Lowest level of a quantum-well structure with 150 meV barriers

In this cross-section the outer rectangles reach to infinity. The inner columns are 3, 5 and 5 nm wide, and the inner rows, from the top, 8, 6 and 5 nm high.

  1   [2]   3    4    5
  6   [7]   8   [9]  10
 11  [12] [13] [14]  15
 16  [17]  18   19   20
 21   22   23   24   25

Brackets mark the well material, with V = 0 and effective mass m = 0.067. Elsewhere V = 150 meV and m = 0.084. Bound the lowest level E of −∇·c∇ + V in the plane, where c = (38.1/m) meV·nm², and its binding energy below the continuum of the quantum wells. Where is the coarse lower bound's slack?

Bounds, including those on the binding energy, are rounded outwards (lower ones down, upper ones up). Gaps and binding energies come from the printed bounds.

In meV and nm, c = 568.7 in the well and 453.6 outside. Motion along any one column or row costs at least that line's one-dimensional lowest level ε.

line | well widths | ε ≥
column 1, 6, 11, 16, 21 | no well | 150
column 2, 7, 12, 17, 22 | unbounded | 0
column 3, 8, 13, 18, 23 | 6 nm | 50.7
column 4, 9, 14, 19, 24 | 14 nm | 16.5
column 5, 10, 15, 20, 25 | no well | 150
row 1, 2, 3, 4, 5 | 3 nm | 93.3
row 6, 7, 8, 9, 10 | 3 nm and 5 nm | 60.7
row 11, 12, 13, 14, 15 | 13 nm | 18.5
row 16, 17, 18, 19, 20 | 3 nm | 93.3
row 21, 22, 23, 24, 25 | no well | 150

The outermost lines put the continuum's edge between 93.3607 and 93.3608. With ε as the potential along the other axis, and the smaller c throughout, the adiabatic bound is E ≥ 46.2 by columns and 47.5 by rows. Hard walls around a 13×6 nm rectangle give E ≤ 568.7×205π²/6084 ≤ 189.2, too high to show binding.

Hersch's method gives each shared border its own number p, and adds p∫ψ² over that border to the energy on one side and −p∫ψ² on the other, which changes nothing in total. Each rectangle then separates into intervals with these Robin coefficients at their ends (c∂ψ/∂n + pψ = 0), and E is at least the lowest rectangle's level. The table gives each interval's two coefficients and its ground state, with rounded constants and coordinates measured within the rectangle, and adds up the exact levels, each rounded down.

rectangle | x ends: ground state | y ends: ground state | level ≥
1 | (open, −172): exp(0.379x) | (−116, open): exp(−0.256y) | 150 − 65.3 − 29.7 = 55.0
2 | (172, 136): cos(0.397x − 0.65) | (−142, open): exp(−0.250y) | 89.8 − 35.5 = 54.3
3 | (−136, −142): cosh(0.402x − 0.96) | (−100, open): exp(−0.220y) | 150 − 73.2 − 22.1 = 54.7
4 | (142, 124): cos(0.306x − 0.80) | (−250, open): exp(−0.551y) | 150 + 42.3 − 137.8 = 54.5
5 | (−124, open): exp(−0.273x) | (−166, open): exp(−0.366y) | 150 − 33.9 − 60.8 = 55.3
6 | (open, −204): exp(0.450x) | (−52, 116): sinh(0.0926(8−y) + 0.38) | 150 − 91.8 − 3.9 = 54.3
7 | (204, 62): cos(0.360x − 0.78) | (−106, 142): sinh(0.183(8−y) + 0.94) | 73.5 − 19.2 = 54.3
8 | (−62, −126): cosh(0.331x − 0.44) | (−142, 100): cosh(0.314(8−y) + 0.87) | 150 − 49.8 − 44.7 = 55.5
9 | (126, 216): cos(0.305x − 0.63) | (−50, 250): sin(0.0522(8−y) + 0.12) | 52.7 + 1.5 = 54.2
10 | (−216, open): exp(−0.476x) | (−10, 166): sin(0.132(8−y) + 0.35) | 150 − 102.9 + 7.9 = 55.0
11 | (open, −224): exp(0.494x) | (54, 52): cos(0.187y − 0.57) | 150 − 110.7 + 15.7 = 55.0
12 | (224, −58): sin(0.210x + 0.49) | (106, 106): cos(0.228y − 0.68) | 24.9 + 29.6 = 54.5
13 | (58, 8): cos(0.143x − 0.62) | (200, 142): cos(0.274y − 0.91) | 11.6 + 42.8 = 54.4
14 | (−8, 224): sin(0.205(5−x) + 0.48) | (222, 50): sin(0.233y + 0.54) | 23.8 + 30.7 = 54.5
15 | (−224, open): exp(−0.494x) | (142, 10): sin(0.190y + 0.55) | 150 − 110.7 + 16.3 = 55.6
16 | (open, −210): exp(0.463x) | (170, −54): sin(0.0676y + 0.18) | 150 − 97.3 + 2.0 = 54.7
17 | (210, 42): cos(0.344x − 0.82) | (266, −106): sinh(0.146y + 0.32) | 67.3 − 12.2 = 55.1
18 | (−42, 18): cosh(0.125(5−x) + 0.33) | (184, −200): cosh(0.441y + 1.6) | 150 − 7.1 − 88.4 = 54.5
19 | (−18, 154): sin(0.174(5−x) + 0.47) | (208, −222): cosh(0.490y + 1.7) | 150 + 13.8 − 108.8 = 55.0
20 | (−154, open): exp(−0.340x) | (194, −142): sinh(0.308y + 0.91) | 150 − 52.3 − 43.2 = 54.5
21 | (open, −118): exp(0.260x) | (open, −170): exp(0.375y) | 150 − 30.7 − 63.8 = 55.5
22 | (118, 88): cos(0.367x − 0.62) | (open, −266): exp(0.586y) | 150 + 61.2 − 156.0 = 55.2
23 | (−88, 40): cosh(0.214(5−x) + 0.44) | (open, −184): exp(0.406y) | 150 − 20.8 − 74.7 = 54.5
24 | (−40, 74): sin(0.0232(5−x) + 0.14) | (open, −208): exp(0.459y) | 150 + 0.2 − 95.4 = 54.8
25 | (−74, open): exp(−0.163x) | (open, −194): exp(0.428y) | 150 − 12.1 − 83.0 = 54.9

Hence E ≥ 54.2, set by rectangle 9. Subdividing tightens this. Each row below uses the optimal p on its grid for the lower bound, and Rayleigh–Ritz with piecewise biquadratic functions for the upper one. Those end in exponential tails.

parts per inner side | per open side | numbers p | lower | upper | gap/binding | time
1 | 1 | 40 | 54.62 | 56.04 | 3.7% | 10 ms
2 | 2 | 180 | 55.10 | 55.58 | 1.3% | 30 ms
4 | 4 | 760 | 55.37 | 55.51 | 0.37% | 90 ms
8 | 8 | 3120 | 55.461 | 55.494 | 0.087% | 0.4 s
16 | 17 | 13284 | 55.4843 | 55.4922 | 0.021% | 2.2 s

It binds by 37.8685 to 37.8765 meV (the table divides by the first), where the adiabatic bound allows 45.9 and the certificate 39.2.

With undivided rectangles, the best p makes all 25 levels equal, and their Lagrange multipliers act as probabilities. On the best trial state the 25 inequalities have a total slack of 55.4922 − 54.62 ≈ 0.87. The shares, uncertified, are:

rectangle | multiplier | trial probability | slack
13 | 31.5% | 31.0% | 12.6%
14 | 23.4% | 24.3% | 15.3%
9 | 15.7% | 14.5% | 16.9%
12 | 8.9% | 9.1% | 3.8%
8 | 5.6% | 6.2% | 29.3%
18 | 2.8% | 2.8% | 8.4%
7 | 2.6% | 2.7% | 5.0%
17 | 2.1% | 1.8% | 3.7%
15 | 1.5% | 1.7% | 0.2%
19 | 1.3% | 1.5% | 0.2%
10 | 1.6% | 1.4% | 0.8%
11 | 1.3% | 1.4% | 0.2%
6 | 0.6% | 0.6% | 0.4%
20 | 0.1% | 0.1% | 0.7%
3 | 0.1% | 0.1% | 1.1%
the other ten together | 0.9% | 0.8% | 1.4%